The Hartree–Fock weight in quartet MgGa, from energy moments

MgGa has a bond of 2.48 Å, with z pointing from Mg to Ga. Ĥ is the Coulomb Hamiltonian of 5 electrons (38 more are frozen) in 8 orbitals: 10σ² 11σ¹ 5π² of Hartree–Fock (ROHF) in cc-pVTZ, and the 4 virtual combinations closest to the ANO-RCC-MB space. Its rounded integrals define a finite-basis problem, not the continuum one. Energies are in mEh, with totals counted from E(ROHF) = −2122.832 Eh. The spin-averaged Fock levels are 10σ −452 (75% on Ga), 11σ −155 (76% on Mg), 5π −77 (65% on Ga), 12σ 37 (56% on Ga), 6π 115 (65% on Mg) and 13σ 261 (56% on Mg). Percentages are uncertified weights of orbitals on atoms and, below, of vectors in excitations i → a of the ROHF determinant (only the largest are listed).

ψ is the lowest of 144 ⁴A₂ states (in C₂v), with energy E₀. Bound w = |⟨Φ|ψ⟩|², for the ROHF determinant Φ, from its Lanczos coefficients a_k (diagonal) and b_k, which encode its energy moments, and a sharp floor under the second level. Bounds are rounded outwards. Widths are taken from the printed bounds; other table entries, intermediate steps and diagnostics use unrounded values.

As exceptions, (V/D)², the share of the variance and the share of the slack come from the printed numbers.

The second ⁴A₂ level (48% 10σ → 11σ), rounded down, is β = 52. A verified Cholesky factorization of Ĥ − β plus a rank-one term proves that only ψ lies below it (this step needs the whole matrix, and is not timed below). So w is Φ's whole weight below 52. These are the heaviest excitations in ψ, each with the norm V and mean energy D of its part of ĤΦ, and the first-order weight (V/D)² (all uncertified):
excitation | coupling V | energy D | (V/D)² | weight in ψ
11σ 5π → 12σ 6π | 48 | 268 | 0.032 | 0.019
10σ 5π → 11σ 6π | 43 | 406 | 0.011 | 0.013
10σ → 12σ | 26 | 265 | 0.0096 | 0.0090
10σ 11σ → 5π 6π | 36 | 416 | 0.0075 | 0.0072
5π² → 6π² | 33 | 245 | 0.018 | 0.0071

Their V² make up 41% of the variance, b₁² = 132.20². With a₁ = 0, Cantelli's inequality gives w ≥ 52²/(52² + 132.20²) ≈ 0.133. Next, a₂ = 557.74, so the Ritz values are 278.87 ∓ √(278.87² + 132.20²) = −29.75 and 587.49. As E₀ is below the first, averaging (Ĥ − 587.49)² in Φ gives w ≤ (132.20² + 587.49²)/617.24² ≈ 0.952 (Gauss). For the other side, the pivots of the Lanczos matrix minus β start from d₁ = −52, with d₂ = 557.74 − 52 + 132.20²/52 = 841.8. Closing the chain with a* = β + b₂²/d₂ = 52 + 258.59²/841.8 = 131.4 makes β an eigenvalue, with the levels −63.1, 52 and 700.2 (Gauss–Radau) and the lowest eigenvector (1, −0.4772, 0.6343). No spectrum with these moments has less weight below β (Chebyshev–Markov–Stieltjes), so w ≥ 1/(1 + 0.4772² + 0.6343²) ≈ 0.613.

Repeating this for 10 steps (0.3 ms to find a_k and b_k), the lowest levels also enclose E₀ (Lehmann, Ritz). The last column uses the uncertified w = 0.90635:
k | a_k | b_k | d_k | a* | E₀ ≥ | E₀ ≤ | w ≥ | w ≤ | width/(1 − w)
1 | 0 | 132 | −52 | −284 | −336.1 | 0 | 0.133 | 1 | 9.3
2 | 558 | 259 | 842 | 131 | −63.1 | −29.7 | 0.613 | 0.952 | 3.6
3 | 863 | 440 | 731 | 317 | −42.0 | −33.8 | 0.814 | 0.934 | 1.3
4 | 1006 | 435 | 689 | 326 | −37.3 | −35.0 | 0.884 | 0.925 | 0.44
5 | 776 | 417 | 450 | 438 | −36.41 | −35.53 | 0.900 | 0.920 | 0.21
6 | 718 | 397 | 280 | 614 | −36.26 | −35.87 | 0.903 | 0.914 | 0.12
7 | 980 | 457 | 366 | 623 | −36.21 | −36.04 | 0.9050 | 0.9099 | 0.052
8 | 1058 | 500 | 434 | 627 | −36.179 | −36.114 | 0.9056 | 0.9080 | 0.026
9 | 986 | 384 | 359 | 464 | −36.169 | −36.145 | 0.90596 | 0.90689 | 0.0099
10 | 841 | 332 | 378 | 344 | −36.1631 | −36.1554 | 0.90616 | 0.90652 | 0.0038

At k = 3, 77% of the slack is in the lower bound, whose spectrum puts 0.14 at 52. The true second level has 0.0093, and the heaviest excited levels have 0.0093 at 53 (48% 10σ → 11σ), 0.013 at 61 (53% 11σ → 12σ) and 0.018 at 365 (23% 10σ 5π → 12σ 6π), uncertified. Lowering β to 8 or −19 would leave w ≥ 0.600 or 0.162. Knowing E₀ = −36.16 would give Eckart's w ≥ 52/88.16 ≈ 0.589, and Gordon's w ≤ 1/(1 + (36.16/132.20)²) ≈ 0.931, and then [0.864, 0.919] at k = 2, [0.896, 0.914] at k = 3 and [0.9038, 0.9097] at k = 4.

Varying Mg–Ga, with new orbitals each time:
Mg–Ga | b₁ | a₂ | b₂ | β | w ≥ (Cantelli) | w at k = 2 | w later | heaviest excitation
2.20 Å | 134 | 588 | 266 | 62 | 0.175 | [0.663, 0.955] | [0.9182, 0.9211] at k = 7 | 1.7% 11σ 5π → 12σ 6π
2.48 Å | 132 | 558 | 259 | 52 | 0.133 | [0.613, 0.952] | [0.9050, 0.9099] at k = 7 | 1.9% 11σ 5π → 12σ 6π
2.90 Å | 127 | 514 | 237 | 27 | 0.043 | [0.465, 0.949] | [0.8943, 0.8969] at k = 9 | 1.8% 5π² → 6π²
3.30 Å | 123 | 485 | 219 | 4 | 0.001 | [0.248, 0.947] | [0.8788, 0.8832] at k = 9 | 4.4% 5π² → 6π²
4.00 Å | 116 | 451 | 219 | −26 | none | [0, 0.945] | [0.8028, 0.8065] at k = 11 | 15% 5π² → 6π²

So w falls at each step from 2.20 Å to 4.00 Å.